Onsager's bound for 180 line charges in an anisotropic harmonic trap

180 classical line charges (or point vortices) move in a plane, each of charge q = 1. A pair at distance r has the energy −qq′ ln r, and the trap gives each particle (2x² + 3y²)/2. Enclose the lowest energy E₀.

Bounds are rounded outwards (lower ones down, upper ones up). Gaps come from the printed bounds.

Onsager's idea is to smear each charge over a disc of radius a. By Newton's theorem that can only lower the repulsions, and it adds the self-energy q²(1/8 − ½ ln a). The result is a charged fluid, whose energy is convex in its density, so it can't lie below the fluid's equilibrium.

The fluid. A uniform ellipse with charge Q = 180 and semi-axes X, Y has the inner field 2Q(x/X, y/Y)/(X + Y). To cancel the trap it needs X(X + Y) = 180 and Y(X + Y) = 120. So (X + Y)² = 300, X = 10.3923 and Y = 6.9282. Its energy is Q²[3/8 − ½ ln((X + Y)/2)] = 32400[3/8 − ¼ ln(75)] = −22821.654.

Smearing also raises a particle's trap energy by (5/8)qa². The two costs are least at a² = (2/5)q, when the disc has the fluid's density, and then total q²(3/8 − ½ ln a). So a = 0.6325, and with the unrounded a each particle costs 0.60407. Subtracting 108.733 gives E₀ ≥ −22930.387.

The best of 97 numerical descents gives −22930.387 ≤ E₀ ≤ −22929.841. Smearing adds 18.00 to each of its second moments Σqx², which the table compares with the fluid's.
axis | fluid's edge | farthest particle | fluid's moment | crystal's | smeared crystal's
x | 10.39 | 9.86 | 4860 | 4842 | 4860
y | 6.93 | 6.43 | 2160 | 2142 | 2160

Overlapping discs account for 14.5% of the gap (uncertified, from unrounded values): 411 pairs within 1.26, the closest at 1.06. The rest is the smeared crystal's energy above the fluid's. Relative to Σq² = 180, the gap is 0.30%. Other shapes, each at its best size, do no better:
smearing | lower bound | gap
hollow rings | −22939.08 | 5.1%
Gaussian clouds | −22933.87 | 2.2%